A spin-8 Bose gas with collision energies 0, 0, 0, 1, 5, 5, 6, 7, 7: bounds for all particle numbers

N bosons of spin f = 8 share one spatial mode, so each has 17 states. With n_F the number of pairs of total spin F = 0, 2, 4, 6, 8, 10, 12, 14, 16,
H = n₆ + 5 n₈ + 5 n₁₀ + 6 n₁₂ + 7 n₁₄ + 7 n₁₆.
Bound the ground-state energy E_N for every N, and the energy per pair e = lim 2E_N/N².

Bounds are rounded outwards (lower ones down, upper ones up), and the certificate's constant and x_F terms down. Gaps and percentages come from the printed numbers, and pair fractions are rounded to sum to 1.

The energy per pair is linear in the fractions x_F of pairs with each F, and any condensate bounds it from above. In one Zeeman state the x_F are squared Clebsch–Gordan coefficients, and the energies are about 7 for |8⟩, 7 for |7⟩, 6.651 for |6⟩, 6.265 for |5⟩, 6.113 for |4⟩, 5.283 for |3⟩, 4.823 for |2⟩, 4.628 for |1⟩ and 4.571 for |0⟩. The lowest has x = (1/17, 24/323, 324/4199, 600/7429, 490/5681, 3528/37145, 23716/215441, 163592/1151495, 1840410/6678671). Among all superpositions of two Zeeman states, the following have the two lowest interior minima. The state √p |8⟩ + √(1 − p) |−8⟩ has at most 7 p² + 7 (1 − p)² + 0.505351 p(1 − p), which is at most 3.62634 at p = 1/2. The state √p |8⟩ + √(1 − p) |−7⟩ has at most 7 p² + 7 (1 − p)² + 1.881485 p(1 − p), which is at most 3.97038 at p = 1/2. A search over all 17 amplitudes finds nothing below the best of these, so e ≤ 3.62634, with x ≈ (0.0588, 0.2064, 0.1610, 0.0607, 0.0119, 0.0012, <10⁻⁴, <10⁻⁴, 0.5000).

For k = 1, …, 16, the rank-k multipole's square, N + 2 Σ R_k(F) n_F with the 6j symbol R_k(F) = 17{8 8 F; 8 8 k}, isn't negative. So G_k = Σ R_k(F) x_F ≥ −1/(N − 1), which tends to 0. Minimizing over the x_F under such conditions bounds e from below. Start from e ≥ 0 at x₀ = 1, and each time impose the violated one that gains most. Only the closest runners-up are named, and bounds come from the unrounded minima.
1. G₁ = (−72 x₀ − 69 x₂ − 62 x₄ − 51 x₆ − 36 x₈ − 17 x₁₀ + 6 x₁₂ + 33 x₁₄ + 64 x₁₆)/72 is −1 there. Imposing G₁ ≥ 0 gives e ≥ 3.44444, at x₄ = 32/63 and x₁₆ = 31/63. In its place, G₃ (which was −1.0) would give 0.60909, G₅ (which was −1.0) would give no gain and G₇ (which was −1.0) would give no gain.
2. G₁₁ = (−78660 x₀ + 38985 x₂ − 29325 x₄ + 25845 x₆ − 25074 x₈ + 19861 x₁₀ + 17561 x₁₂ + 1721 x₁₄ + 16 x₁₆)/78660 is −0.189 there. Imposing G₁₁ ≥ 0 gives e ≥ 3.52722, at x₂ ≈ 0.213, x₄ ≈ 0.283 and x₁₆ ≈ 0.504. In its place, G₆ (which was −0.18) would give 3.51117, G₁₄ (which was −0.14) would give 3.50596 and G₈ (which was −0.14) would give 3.50212.
3. G₁₄ ≈ x₀ − 0.182 x₂ − 0.2851 x₄ + 0.3483 x₆ + 0.2886 x₈ + 0.0667 x₁₀ + 0.0055 x₁₂ + 0.0001 x₁₄ + 5×10⁻⁷ x₁₆ is −0.119 there. Imposing G₁₄ ≥ 0 gives e ≥ 3.54940, at x₂ ≈ 0.040, x₄ ≈ 0.256, x₆ ≈ 0.230 and x₁₆ ≈ 0.474. In its place, G₈ (which was −0.10) would give 3.54726.
4. G₁₃ ≈ −x₀ + 0.3969 x₂ − 0.095 x₄ − 0.202 x₆ + 0.354 x₈ + 0.202 x₁₀ + 0.0282 x₁₂ + 0.001 x₁₄ + 5×10⁻⁶ x₁₆ is −0.055 there. Imposing G₁₃ ≥ 0 gives e ≥ 3.58256, at x₂ ≈ 0.146, x₄ ≈ 0.163, x₆ ≈ 0.209 and x₁₆ ≈ 0.482. In its place, G₉ (which was −0.028) would give 3.57806.
5. G₁₂ ≈ x₀ − 0.4939 x₂ + 0.3465 x₄ − 0.2138 x₆ − 0.008 x₈ + 0.343 x₁₀ + 0.0961 x₁₂ + 0.0055 x₁₄ + 4×10⁻⁵ x₁₆ is −0.060 there. Imposing G₁₂ ≥ 0 gives e ≥ 3.59070, at x₀ ≈ 0.0735, x₂ ≈ 0.2375, x₄ ≈ 0.1472, x₆ ≈ 0.0337 and x₁₆ ≈ 0.5081. In its place, G₁₀ (which was −0.046) would give 3.59045.
6. G₅ = (−65208 x₀ − 28457 x₂ + 18326 x₄ + 24409 x₆ − 8844 x₈ − 21593 x₁₀ + 14586 x₁₂ + 5577 x₁₄ + 10816 x₁₆)/65208 is −0.039 there. Imposing G₅ ≥ 0 gives e ≥ 3.62616, at x₀ ≈ 0.059, x₂ ≈ 0.206, x₄ ≈ 0.161, x₆ ≈ 0.061, x₈ ≈ 0.012, x₁₀ ≈ 0.001 and x₁₆ ≈ 0.500. In its place, G₁₅ (which was −0.037) would give 3.62504.
All 16 now hold. As Σ x_F = 1,
x₆ + 5 x₈ + 5 x₁₀ + 6 x₁₂ + 7 x₁₄ + 7 x₁₆ ≥ 3.626157 + 3.62461 G₁ + 0.0609246 G₁₁ + 4.13501 G₁₄ + 6.10182 G₁₃ + 2.94148 G₁₂ + 0.915307 G₅ + 1.375565 x₁₂ + 1.609851 x₁₄,
so for every N, 3.626157 N(N − 1) − 17.7791516 N ≤ 2E_N ≤ 3.62634 N(N − 1). This certificate is rounded. The unrounded one, which isn't printed, proves the stronger 3.62616.

Unrounded, the best condensate has, for k ≤ 8, G₁ = 0, G₂ ≈ 0.70, G₃ = 0, G₄ ≈ 0.30, G₅ = 0, G₆ ≈ 0.079, G₇ = 0, G₈ ≈ 0.012. With its energy rounded up to 3.62634, the excess of 0.000183 over 3.626157 comes from the certificate's terms (multiplier times value in the unrounded state), led by 2.94148·3.51×10⁻⁵ for G₁₂ (56%) and 1.375565·5.16×10⁻⁵ for x₁₂ (39%). The other 5% is rounding and smaller terms.

Any q of the bosons have at least the q-particle ground energy, so that energy per pair also bounds e. It can be taken for the plain H, or after subtracting the best multiples of the G_k.
q | levels | e ≥, plain | e ≥, with G_k | gap | time
2 | 9 | 0.00000 | 3.62616 | 0.012% | 3 ms
3 | 41 | 2.33943 | 3.62616 | 0.012% | 0.4 s
4 | 177 | 2.33943 | 3.62619 | 0.0099% | 3 s
Gaps are shares of 787/153 − 3.62634, the gain over the mean pair energy. So 3.62619 ≤ e ≤ 3.62634, with the lower bound from the row q = 4, whose own certificate isn't printed. With the energy capped at that upper bound, the linear program proves that the optimal condensate has 0.058 ≤ x₀ and a spin per boson, √(72 G₁), of at most 0.06.

At finite N, the bounds on E_N are:
N | ≥ (same certificate) | ≥ (linear program at this N) | ≤ (diagonalization) | ≤ (condensate)
4 | −13.9 | 12.6 | 14.1 | 21.8
5 | −8.2 | 24.4 | 28.4 | 36.3
6 | 1.0 | 39.9 | 42.5 | 54.4
8 | 30.4 | 81.5 | 85.5 | 101.6